Chiral Rabi model with a Stark term and a Kerr term: bounds on ⟨σz⟩

A doublet (σz = ±1, σ₊ = σ₋† = |↑⟩⟨↓|) couples to untruncated oscillators a and b. In units of a's quantum,
H = a†a + b†b + 1.5σz + 0.25σz a†a + 0.02a†²a² + 0.8(aσ₊ + a†σ₋) + 0.8(b†σ₊ + bσ₋).
Enclose ⟨σz⟩ in the lowest of the states that H connects to |0,0,↓⟩ (no quanta in a, none in b).

Bounds are rounded outwards (lower ones down, upper ones up), and pivots are rounded down. Widths come from the printed numbers.

aσ₊ annihilates |0,0,↓⟩, and b†σ₊ and a†σ₋ alternately generate |0,0,↓⟩, |0,1,↑⟩, |1,1,↓⟩, |1,2,↑⟩, |2,2,↓⟩, …. In this chain d(n) = ⟨n|H|n⟩ and β(n) = ⟨n−1|H|n⟩², counting sites from 0.
|j,j,↓⟩: d(2j) = j + j − 1.5 − 0.25j + 0.02j(j−1) = 0.02j² + 1.73j − 1.5, β(2j) = 0.64j.
|j,j+1,↑⟩: d(2j+1) = j + (j+1) + 1.5 + 0.25j + 0.02j(j−1) = 0.02j² + 2.23j + 2.5, β(2j+1) = 0.64(j+1).
Thus d = −1.5, 2.5, 0.25, 4.75, 2.04, 7.04, 3.87, 9.37, … and β = 0, 0.64, 0.64, 1.28, 1.28, 1.92, 1.92, 2.56, ….

The lowest state is a trial state for H + εσz, whose lowest level therefore obeys E(ε) ≤ E(0) + ε⟨σz⟩. So E(0) is needed from above, and E(±ε) from below. The state ψ = (100, −21, 10, −2) has Σψ² = 10545 and Σdψ² = −15000 + 1102.5 + 25 + 19 = −13853.5, and the links subtract 2(2100√0.64 + 210√0.64 + 20√1.28) ≥ 3741.2, so ⟨H⟩ ≤ (−13853.5 − 3741.2)/10545 ≤ −1.6685. Its own value of σz, (−10000 + 441 − 100 + 4)/10545 ≈ −0.916, is no bound.

For ε = 0.05, d(2j) = 0.02j² + 1.73j − 1.55 and d(2j+1) = 0.02j² + 2.23j + 2.55. For any weight q > 0, a link can lower the energy by at most qψ(n)² + (β/q)ψ(n−1)², by a completed square. So H ≥ diag R, with R(n) = d(n) − q(n) − β(n+1)/q(n+1) and q(0) = 0. The weights q(2j) = 1.6j and q(2j+1) = 2.5(j+1) give
R(2j) = 0.02j² + 1.73j − 1.55 − 1.6j − 0.256 = 0.02j² + 0.13j − 1.806,
R(2j+1) = 0.02j² + 2.23j + 2.55 − 2.5(j+1) − 0.4 = 0.02j² − 0.27j − 0.35.
Beyond site 3, R(n) ≥ R(4) = −1.466 ≥ x = −1.7147, so there the pivots of H − x, eliminated inwards by p(n) = d(n) − x − β(n+1)/p(n+1), are at least q(n). From q(4) = 3.2, rounding down:
p(3): 6.5147 − 1.28/3.2 → 6.1147
p(2): 1.9147 − 1.28/6.1147 → 1.7053
p(1): 4.2647 − 0.64/1.7053 → 3.8893
p(0): 0.1647 − 0.64/3.8893 → 0.0001
All are positive, so E(0.05) ≥ −1.7147.

For ε = −0.05, d(2j) = 0.02j² + 1.73j − 1.45 and d(2j+1) = 0.02j² + 2.23j + 2.45. The same q gives R(2j) = 0.02j² + 0.13j − 1.706 and R(2j+1) = 0.02j² − 0.27j − 0.45. Beyond site 3, R(n) ≥ R(4) = −1.366 ≥ x = −1.6232, and from q(4) = 3.2:
p(3): 6.3232 − 1.28/3.2 → 5.9232
p(2): 1.9232 − 1.28/5.9232 → 1.7071
p(1): 4.0732 − 0.64/1.7071 → 3.6982
p(0): 0.1732 − 0.64/3.6982 → 0.0001
So E(−0.05) ≥ −1.6232.

Hence ⟨σz⟩ ≥ (−1.7147 + 1.6685)/0.05 = −0.924 and ⟨σz⟩ ≤ (−1.6685 + 1.6232)/0.05 = −0.906. With more digits in the energies:
last site kept | ε | lower | upper | width/range of σz
1 | ±0.1 | −1.08 | −0.75 | 0.17
1 | ±0.01 | −2.49 | 0.66 | 1.6
1 | ±0.001 | −16.7 | 14.8 | 16
3 | ±0.1 | −0.921 | −0.909 | 0.0060
3 | ±0.01 | −0.928 | −0.902 | 0.013
3 | ±0.001 | −1.04 | −0.79 | 0.13
7 | ±0.1 | −0.9190 | −0.9107 | 0.0042
7 | ±0.01 | −0.91543 | −0.91461 | 4.1e-4
7 | ±0.001 | −0.915065 | −0.914981 | 4.2e-5

The curvature −E″(0) ≈ 0.082 adds about 0.082|ε| to the width at small ε, while errors in the energies are divided by |ε|. From the row with last site 7 and ε = ±0.001, −0.915065 ≤ ⟨σz⟩ ≤ −0.914981.